First hole band in a continuum model of alternately twisted trilayer MoTe₂ at 3.7°, with a 40 meV bias

Take a moiré period of 5.5 nm and a mass of 0.6 mₑ, rounded so that a wave p = (h, j), in reciprocal vectors 60° apart, costs 110|p|² = 110(h² + hj + j²) meV. Summing over g = (1, 0), (−1, 1), (0, −1), and with illustrative couplings, one valley's holes see −10 Σ cos(g·r + 108°) + 20 in layer 1, −20 Σ cos(g·r − 108°) in layer 2 and −10 Σ cos(g·r + 108°) − 20 in layer 3. Tunnelling out of layer 2 multiplies by −9 Σ exp(iq·r), over q = (−1/3, −1/3), (2/3, −1/3), (−1/3, 2/3). Bloch vector k has p = k + G + K in layers 1 and 3 and k + G − K in layer 2, with K = (1/3, 1/3). G is any reciprocal vector. With bands E₁(k) ≤ E₂(k) ≤ …, bound the first one's width W and the gap Δ = min E₂ − max E₁, and test whether the band is topological.

Bounds not marked as approximate are rounded outwards (lower ones down, upper ones up), scaled squared distances up and margins down. Percentages and bounds on W and Δ come from the printed numbers.

The potential is at least −58.7 and the tunnelling at most 38.2 in norm, so H ≥ 110|p|² − 96.9. Using that on the waves beyond a cutoff, in the Schur complement, gives a lower matrix to set against Ritz's. At Γ and ±K, combine each wave with its turns by 120°, which takes (1, 0) to (−1, 1), and by 240°, weighted by 1, ωᵐ and ω²ᵐ, with ω = exp(2πi/3). H conserves this rotation index m, and the waves with |p|² ≤ 1/3 give these small matrices:

k | m | layer: diagonal entry | size of coupling | lowest level ≤ | with more waves
Γ | 0 | 1: 110/3 + 20 − 10 cos 108° ≈ 59.76; 2: 110/3 − 20 cos 108° ≈ 42.85; 3: 110/3 − 20 − 10 cos 108° ≈ 19.76 | 18, 18 | 8.3 | [7.5, 7.6]
Γ | 1 | 1: 110/3 + 20 − 10 cos 228° ≈ 63.36; 2: 110/3 − 20 cos 228° ≈ 50.05; 3: 110/3 − 20 − 10 cos 228° ≈ 23.36 | 9, 9 | 20.5 | [17.8, 17.9]
Γ | 2 | 1: 110/3 + 20 − 10 cos 348° ≈ 46.89; 2: 110/3 − 20 cos 348° ≈ 17.10; 3: 110/3 − 20 − 10 cos 348° ≈ 6.89 | 9, 9 | 1.2 | [0.5, 0.6]
K | 0 | 1: 110/3 + 20 − 10 cos 108° ≈ 59.76; 2: 0; 3: 110/3 − 20 − 10 cos 108° ≈ 19.76 | 9√3, 9√3 | −11.2 | [−15.0, −14.9]
K | 1 | 1: 110/3 + 20 − 10 cos 348° ≈ 46.89; 3: 110/3 − 20 − 10 cos 348° ≈ 6.89 | 0 | 6.9 | [4.5, 4.6]
K | 2 | 1: 110/3 + 20 − 10 cos 228° ≈ 63.36; 3: 110/3 − 20 − 10 cos 228° ≈ 23.36 | 0 | 23.4 | [20.4, 20.5]
−K | 0 | 1: 20; 2: 110/3 − 20 cos 108° ≈ 42.85; 3: −20 | 9√3, 9√3 | −23.9 | [−25.3, −25.2]
−K | 1 | 2: 110/3 − 20 cos 348° ≈ 17.104 | – | 17.2 | [10.4, 10.5]
−K | 2 | 2: 110/3 − 20 cos 228° ≈ 50.05 | – | 50.1 | [41.2, 41.3]

In the whole zone |k| ≤ 1/√3, and one lower matrix serves for all levels below 12 if the omitted waves lie higher:

waves | omitted waves at least | upper − lower for E₁ and E₂ at the corners
36 | 110(√(13/3) − 1/√3)² − 96.9 ≈ 152 | up to about 0.54
63 | 110(√(19/3) − 1/√3)² − 96.9 ≈ 317 | up to about 0.0089

The rotations and a mirror with complex conjugation leave 1/6 of the zone, a triangle with corners Γ = (0, 0), K′ = (2/3, −1/3) and K = (1/3, 1/3) (K′ is equivalent to −K). Cut it into cells, and let μ ≤ E₁ be the lower matrix's least eigenvalue. For any point c, μ − 110|k − c|² is concave in k, so its least value at the corners bounds the whole cell. With rounded entries, four triangles give E₁ ≥ −25.7:

corners | μ there | c | 110 × squared distance to c | least difference
Γ, (1/3, −1/6), K | 0.5, −17.1, −15.0 | (0.33, 0.06) | 14.6, 5.6, 8.4 | −23.4
(1/3, −1/6), (1/2, −1/4), (1/2, 0) | −17.1, −23.2, −18.2 | (0.5, −0.22) | 2.4, 0.1, 5.4 | −23.6
(1/3, −1/6), (1/2, 0), K | −17.1, −18.2, −15.0 | (0.33, 0.06) | 5.6, 2.5, 8.4 | −23.4
(1/2, −1/4), K′, (1/2, 0) | −23.2, −25.3, −18.2 | (0.65, −0.3) | 2.0, 0.1, 7.5 | −25.7

From above, freeze each cell's lowest state at its centre. Its energy is convex in k, so the corners prove E₁ ≤ 5.4:

corners | frozen state's energy there
Γ, (1/3, −1/6), (1/6, 1/6) | 5.4, −13.9, −4.6
(1/6, 1/6), (1/3, −1/6), K | −8.4, −6.1, −7.7
(1/3, −1/6), (1/2, 0), K | −12.0, −17.5, −2.0
(1/3, −1/6), K′, (1/2, 0) | −16.6, −24.7, −17.0

E₂ is bounded from below like E₁, after adding to the lower matrix a large multiple of the projector on the centre's lowest state, which has rank one. Conversely, E₁ ≤ −25.2083 at −K, E₁ ≥ 0.5534 at Γ and E₂ ≤ −2.4293 at about (0.461, 0.078), found by the bisection below, so Δ ≤ −2.9827 and W ≥ 25.7617. The slack is the distance to that, as a share of it. Now bisect the worst cell repeatedly, each half keeping its parent's bound if that is better. Here the corner values and distances aren't rounded.

triangles, at most | min E₁ ≥ | max E₁ ≤ | min E₂ ≥ | W ≤ | slack | time
4 | −25.4 | 5.4 | −6.8 | 30.8 | 20% | 0.1 s
16 | −25.2086 | 0.5584 | −2.7019 | 25.7670 | 0.021% | 0.5 s
64 | −25.2086 | 0.5584 | −2.4329 | 25.7670 | 0.021% | 1.3 s

So 25.7617 ≤ W ≤ 25.7670 and −2.9913 ≤ Δ ≤ −2.9827 meV. The bands overlap in energy, so these bounds don't show that band 1 is separate, or decide its Chern number.

As the phase varies from its 108°, these are the lowest state's m and the least margin by which it lies below the next:

phase | Γ | K | −K
10° | 0, by 29 | 0, by 39 | 0, by 32
40° | 0, by 20 | 0, by 33 | 0, by 33
70° | 0, by 7.3 | 0, by 25 | 0, by 35
100° | 2, by 4.5 | 0, by 20 | 0, by 36
130° | 2, by 11 | 0, by 18 | 0, by 35
160° | 2, by 6.7 | 0, by 19 | 0, by 37

So bands 1 and 2 touch at Γ between 70 and 100°.